Casimir bounds for spins 1/2 and 1 on a ring of 8 with one edge capped

Sites 1, 2, 3, 8, 9 have spin s = 1/2; sites 4, 5, 6, 7 have spin s = 1. H = Σ J Sᵢ·Sⱼ over 10 bonds:
J = 4 on 4–5, 5–6, 6–7
J = 2 on 1–9, 2–9, 3–4, 7–8
J = 1 on 1–2, 1–8, 2–3
Bound E₀, the lowest of its 2592 energies, by splitting H into solvable pieces.

Bounds are rounded outwards (lower ones down, upper ones up). Gaps, the slack and its shares come from the printed numbers.

If H is a sum of pieces, E₀ is at least the sum of their lowest eigenvalues. S(A) sums the spins on the sites A, so S(A)² = Σ s(s+1) + 2Σ Sᵢ·Sⱼ. Two such spins of sizes a and b, coupled to c (written a ⊗ b → c), have S(A)·S(B) = [c(c+1) − a(a+1) − b(b+1)]/2. Images are under (1 2)(3 8)(4 7)(5 6).

Minimizing each bond, E₀ ≥ −3×(1/2)×(1/2 + 1) − 2×2×(1/2)×(1/2 + 1) − 2×2×(1/2)×(1 + 1) − 3×4×1×(1 + 1) = −33.25. That would need S₁·S(2,8,9) = −3×0.75 = −2.25, below its minimum −1.25.

A star is a site with some of its neighbours. A linear program shares the couplings among stars:
  0.5 S₁·S(2,8,9) ≥ −0.5×(1/2)×(3/2 + 1) = −0.625; likewise S₂·S(1,3,9)
  0.5 S₁·S(8,9) ≥ −0.5×(1/2)×(1 + 1) = −0.5; likewise S₂·S(3,9)
  2 S₄·S(3,5) ≥ −2×1×(3/2 + 1) = −5; likewise S₇·S(6,8)
  2 S₅·S(4,6) ≥ −2×1×(2 + 1) = −6; likewise S₆·S(5,7)
  S₉·S(1,2) ≥ −(1/2)×(1 + 1) = −1
Pairs in several pieces get their full J: 2×0.5 = 1 on 1–2, 1–8; 1 + 2×0.5 = 2 on 1–9; 2×2 = 4 on 4–5, 5–6 (and pairs equivalent by symmetry). So E₀ ≥ −2×0.625 − 2×0.5 − 2×5 − 2×6 − 1 = −25.25. No weights do better: ⟨Sᵢ·Sⱼ⟩ = −0.25 on 1–2; −0.5 on 1–8, 1–9, 2–3, 2–9, 3–4, 7–8; −2 on 4–5, 6–7; −1 on 5–6 obeys all such inequalities at this energy. But it makes S(1,2,9)² = 2.25 + 2×(−0.25 − 2×0.5) = −0.25, below its minimum 0.75.

Adding triangles:
  S₁·S(8,9) ≥ −(1/2)×(1 + 1) = −1; likewise S₂·S(3,9)
  0.5 S(1,2,9)² ≥ 0.5×(1/2)×(3/2) = 0.375
  2 S₄·S(3,5) ≥ −2×1×(3/2 + 1) = −5; likewise S₇·S(6,8)
  2 S₅·S(4,6) ≥ −2×1×(2 + 1) = −6; likewise S₆·S(5,7)
Pairs in several pieces get their full J: 2×1 = 2 on 1–9; 2×2 = 4 on 4–5, 5–6 (and pairs equivalent by symmetry). Subtract the squares' s(s+1) terms, 1.5×0.75 = 1.125. So E₀ ≥ −2×1 + 0.375 − 2×5 − 2×6 − 1.125 = −24.75.

S(A)², S(B)² and S(A)·S(B) commute, so mixed pieces are solvable too, bonded or not:
  −(27/100) S₃·S(5,6,7,9) + (9/200) S(5,6,7,9)² is least at 1/2 ⊗ 3/2 → 2: −(27/100)×(3/4) + (9/200)×(15/4) = −27/800 [2 images]
  (27/200) S(3…7)² ≥ (27/200)×(1/2)×(3/2) = 81/800; likewise S(4…8)²
  −(27/100) S(4,9)·S(6,7,8) + (9/200) S(4,9)² + (173/200) S(6,7,8)² is least at 3/2 ⊗ 1/2 → 2: −(27/100)×(3/4) + (9/200)×(15/4) + (173/200)×(3/4) = 123/200 [2 images]
  −(9/20) S₃·S(5,7,9) + (9/200) S(5,7,9)² is least at 1/2 ⊗ 5/2 → 3: −(9/20)×(5/4) + (9/200)×(35/4) = −27/160 [2 images]
  (1/2) S(1,2,9)² ≥ (1/2)×(1/2)×(3/2) = 3/8
  (1/2) S(1,8,9)² ≥ (1/2)×(1/2)×(3/2) = 3/8; likewise S(2,3,9)²
  −(27/25) S₅·S(3,7) + (9/25) S(3,7)² is least at 1 ⊗ 3/2 → 5/2: −(27/25)×(3/2) + (9/25)×(15/4) = −27/100 [2 images]
  (41/25) S₅·S(4,6) + (63/200) S(4,6)² is least at 1 ⊗ 2 → 1: (41/25)×(−3) + (63/200)×6 = −303/100 [2 images]
  −(1/5) S₃·S₅ ≥ −(1/5)×(1/2)×1 = −1/10; likewise S₆·S₈
  −(1/100) S₃·S₉ ≥ −(1/100)×(1/2)×(1/2) = −1/400; likewise S₈·S₉
Pairs in several pieces get their full J: 2×1 = 2 on 1–9; 173/100 + 27/100 = 2 on 3–4; 173/100 + 27/100 − 1/5 − 27/100 − 9/20 − 27/25 = 0 on 3–5; 27/100 − 27/100 = 0 on 3–6; 18/25 + 27/100 − 2×27/100 − 9/20 = 0 on 3–7; 1 − 1/100 − 2×27/100 − 9/20 = 0 on 3–9; 173/100 + 41/25 + 2×27/100 + 9/100 = 4 on 4–5; 63/100 + 2×27/100 + 2×9/100 − 27/100 − 27/25 = 0 on 4–6; 2×27/100 − 2×27/100 = 0 on 4–7; 3×9/100 − 27/100 = 0 on 4–9, 5–9; 2×41/25 + 2×27/100 + 2×9/100 = 4 on 5–6 (and pairs equivalent by symmetry). Subtract the squares' s(s+1) terms, (749/100)×(3/4) + (353/50)×2 = 1579/80. So E₀ ≥ −2×27/800 + 2×81/800 + 2×123/200 − 2×27/160 + 3/8 + 2×3/8 − 2×27/100 − 2×303/100 − 2×1/10 − 2×1/400 − 1579/80 = −2439/100.

Any state's mean energy bounds E₀ from above. A collinear state with 2, 4, 6, 8 down frustrates 1–9 and gives −3×4 − 2×1 − 0.5 − 3×0.25 + 0.5 = −14.75. In a coupled state Sᵢ acts as gᵢS(A) (projection theorem), with g = 1 at first. Joining A to B adds the energy K times the product S(A)·S(B), where K = Σ J gᵢgⱼ over the bonds between them:
  Align S(1,2) to 1: g = 1/2, inner bonds 1×0.25 = 0.25.
  Align S(3,5) to 3/2: g = 1/3 for s = 1/2 and 2/3 for s = 1.
  Align S(6,8) to 3/2: g = 1/3 for s = 1/2 and 2/3 for s = 1.
  S(1,2) with S₉, 1 ⊗ 1/2 → 1/2: product (0.75 − 2 − 0.75)/2 = −1, K = 2×2×(1/2) = 2, energy −2.
  S(6,8) with S₇, 3/2 ⊗ 1 → 1/2: product (0.75 − 3.75 − 2)/2 = −2.5, K = 4×(2/3) + 2×(1/3) = 10/3, energy −25/3; g scales by (3.75 − 2.5)/0.75 = 5/3 and −2/3.
  S₄ with S(6,7,8), 1 ⊗ 1/2 → 3/2: product (3.75 − 2 − 0.75)/2 = 0.5, K = 0, energy 0; g scales by (2 + 0.5)/3.75 = 2/3 and 1/3.
  S(3,5) with S(4,6,7,8), 3/2 ⊗ 3/2 → 0: product (0 − 3.75 − 3.75)/2 = −3.75, K = 2×(1/3)×(2/3) + 4×(2/3)×(2/3) + 4×(10/27)×(2/3) = 260/81, energy −325/27.
So E₀ ≤ 0.25 − 2 − 25/3 − 325/27 = −2389/108, with S = 1/2 carried by S(1,2,9).

method | certified E₀ | relative gap to −22.967
10 bonds | ≥ −33.250 | 45%
+ 15 stars | ≥ −25.250 | 9.9%
+ 1 triangle | ≥ −24.750 | 7.8%
19 pieces as above | ≥ −24.390 | 6.2%
best mixed pieces found (0.4 s) | ≥ −24.378 | 6.1%
SDP, ⟨O†O⟩ ≥ 0 for O linear in the spins (20 moments, <0.1 s) | ≥ −32.211 | 40%
SDP, O quadratic (278 moments, 0.1 s) | ≥ −23.120 | 0.67%
collinear | ≤ −14.750 | 36%
coupled | ≤ −22.120 | 3.7%
diagonalization (blocks ≤ 148, <0.1 s) | −22.968 to −22.967 | 0

Uncertified ⟨Sᵢ·Sⱼ⟩, averaged over images, in the ground state (coupled state in brackets): 0.225 (0.250) on 1–2, −0.117 (0.000) on 1–8, −0.486 (−0.500) on 1–9, −0.882 (−0.833) on 3–4, −1.522 (−1.667) on 4–5, −1.327 (−0.926) on 5–6. The last split's slack, −22.967 + 24.39 = 1.423, divides among its pieces by how far their means in that state (from unrounded correlations) exceed their minima:
piece | mean | minimum | share with images
0.5 S(1,8,9)² | 0.55 | 0.375 | 25%
−0.27 S(4,9)·S(6,7,8) + 0.045 S(4,9)² + 0.865 S(6,7,8)² | 0.76 | 0.615 | 20%
−1.08 S₅·S(3,7) + 0.36 S(3,7)² | −0.14 | −0.27 | 18%
1.64 S₅·S(4,6) + 0.315 S(4,6)² | −2.905 | −3.03 | 18%
−0.45 S₃·S(5,7,9) + 0.045 S(5,7,9)² | −0.089 | −27/160 | 11%
−0.27 S₃·S(5,6,7,9) + 0.045 S(5,6,7,9)² | 0.006 | −27/800 | 6%
−0.2 S₃·S₅ | −0.0925 | −0.1 | 1%
0.135 S(3…7)² | 0.1054 | 81/800 | 1%
−0.01 S₃·S₉ | −0.0003 | −0.0025 | <0.5%
0.5 S(1,2,9)² | 0.3776 | 0.375 | <0.5%

Diagonalization finds S = 1/2 for the ground state. It puts other total spins, led by 3/2, above −21.143, so at least 1.824 higher.